Anticommutation bounds for the Kitaev–Γ model on a 10-site fragment of the honeycomb lattice

With Pauli matrices X, Y, Z on 10 sites, H is the sum of
4XᵢXⱼ − YᵢZⱼ − ZᵢYⱼ on i–j = 3–4, 6–8, 7–9
4YᵢYⱼ − XᵢZⱼ − ZᵢXⱼ on i–j = 3–5, 4–6, 7–8
4ZᵢZⱼ − XᵢYⱼ − YᵢXⱼ on i–j = 1–3, 2–4, 5–7, 8–10
Bound its lowest eigenvalue E₀.

Bounds, including those on the stars' eigenvalues, are rounded outwards (lower ones down, upper ones up). Percentages come from the printed bounds.

The 30 terms alone give E₀ ≥ −10×4 − 20×1 = −60. If strings P anticommute in pairs, (Σ cP)² = Σ c². Split H into such groups, and add up their minima:
  4X₃X₄ + 4Y₃Y₅ + 4Z₁Z₃ ≥ −√48
  −Y₃Z₄ − Z₃X₅ − Y₁X₃ ≥ −√3
  −Z₃Y₄ − X₃Z₅ − X₁Y₃ ≥ −√3
  4X₆X₈ + 4Z₈Z₁₀ ≥ −√32
  −Y₆Z₈ − Y₈X₁₀ ≥ −√2
  −Z₆Y₈ − X₈Y₁₀ ≥ −√2
  4X₇X₉ + 4Y₇Y₈ + 4Z₅Z₇ ≥ −√48
  −Y₇Z₉ − Z₇X₈ − Y₅X₇ ≥ −√3
  −Z₇Y₉ − X₇Z₈ − X₅Y₇ ≥ −√3
  4Y₄Y₆ + 4Z₂Z₄ ≥ −√32
  −X₄Z₆ − X₂Y₄ ≥ −√2
  −Z₄X₆ − Y₂X₄ ≥ −√2
So E₀ ≥ −2×√48 − 4×√3 − 2×√32 − 4×√2 ≥ −37.756.

Halving some terms between two groups does better:
  2X₃X₄ + 4Y₃Y₅ + 4Z₁Z₃ ≥ −6
  2X₃X₄ + 4Y₄Y₆ + 4Z₂Z₄ ≥ −6
  −0.5Y₃Z₄ − Z₃X₅ − Y₁X₃ ≥ −1.5
  −0.5Y₃Z₄ − X₄Z₆ − X₂Y₄ ≥ −1.5
  −0.5Z₃Y₄ − X₃Z₅ − X₁Y₃ ≥ −1.5
  −0.5Z₃Y₄ − Z₄X₆ − Y₂X₄ ≥ −1.5
  4X₆X₈ + 2Y₇Y₈ + 4Z₈Z₁₀ ≥ −6
  −Y₆Z₈ − 0.5Z₇X₈ − Y₈X₁₀ ≥ −1.5
  −Z₆Y₈ − 0.5X₇Z₈ − X₈Y₁₀ ≥ −1.5
  4X₇X₉ + 2Y₇Y₈ + 4Z₅Z₇ ≥ −6
  −Y₇Z₉ − 0.5Z₇X₈ − Y₅X₇ ≥ −1.5
  −Z₇Y₉ − 0.5X₇Z₈ − X₅Y₇ ≥ −1.5
So E₀ ≥ −4×6 − 8×1.5 ≥ −36.000.

Or split H into stars, each with half of each of one site's bonds. Their lowest eigenvalues are at least −2.001 for {1,2,9,10}, −3.916 for {3,4,7,8} and −3.071 for {5,6}, so E₀ ≥ −29.81.

From above, take a stabilizer state with Z₃Y₄ = Y₆Z₈ = Z₃X₅ = X₇Z₈ = X₂Y₄ = +1 and X₇X₉ = Y₄Y₆ = Z₁Z₃ = Z₈Z₁₀ = −1. The other 21 terms average 0, as each anticommutes with one of these (X₃X₄ with Z₃X₅, Y₃Z₄ with Z₃X₅, X₆X₈ with Y₄Y₆, Z₆Y₈ with Y₄Y₆, Y₇Z₉ with X₇Z₈, Z₇Y₉ with X₇Z₈, Y₃Y₅ with Z₃Y₄, X₃Z₅ with Z₃Y₄, …). So E₀ ≤ −4×4 − 5×1 = −21.

Diagonalization certifies −25.91742 ≤ E₀ ≤ −25.91741. Relative to that upper bound, the groups are 39% off, the stars 15% and the stabilizer state 19%. A moment bound minimizes ⟨H⟩ requiring only ⟨O†O⟩ ≥ 0, for O in the span of 1 and:
  the 30 single Paulis (405 moments after symmetry): E₀ ≥ −58.796, 127% off
  the 30 terms, knowing only which anticommute (Lovász): E₀ ≥ −36.001, 39% off
  the terms, with their true products (351 moments): E₀ ≥ −27.340, 5.5% off
  + all strings on a site or bond (2916 moments, 5 s): E₀ ≥ −26.636, 2.8% off

Uncertified means of each type of term:
term | Lovász | last relaxation | a ground state
XX | −0.556 | −0.542 | −0.522
YZ | 0.556 | 0.219 | 0.367
ZY | 0.556 | 0.151 | 0.015
YY | −0.556 | −0.530 | −0.496
XZ | 0.556 | 0.129 | 0.155
ZX | 0.556 | 0.203 | 0.187
ZZ | −0.667 | −0.659 | −0.657
XY | 0.667 | 0.344 | 0.216
YX | 0.667 | −0.065 | 0.040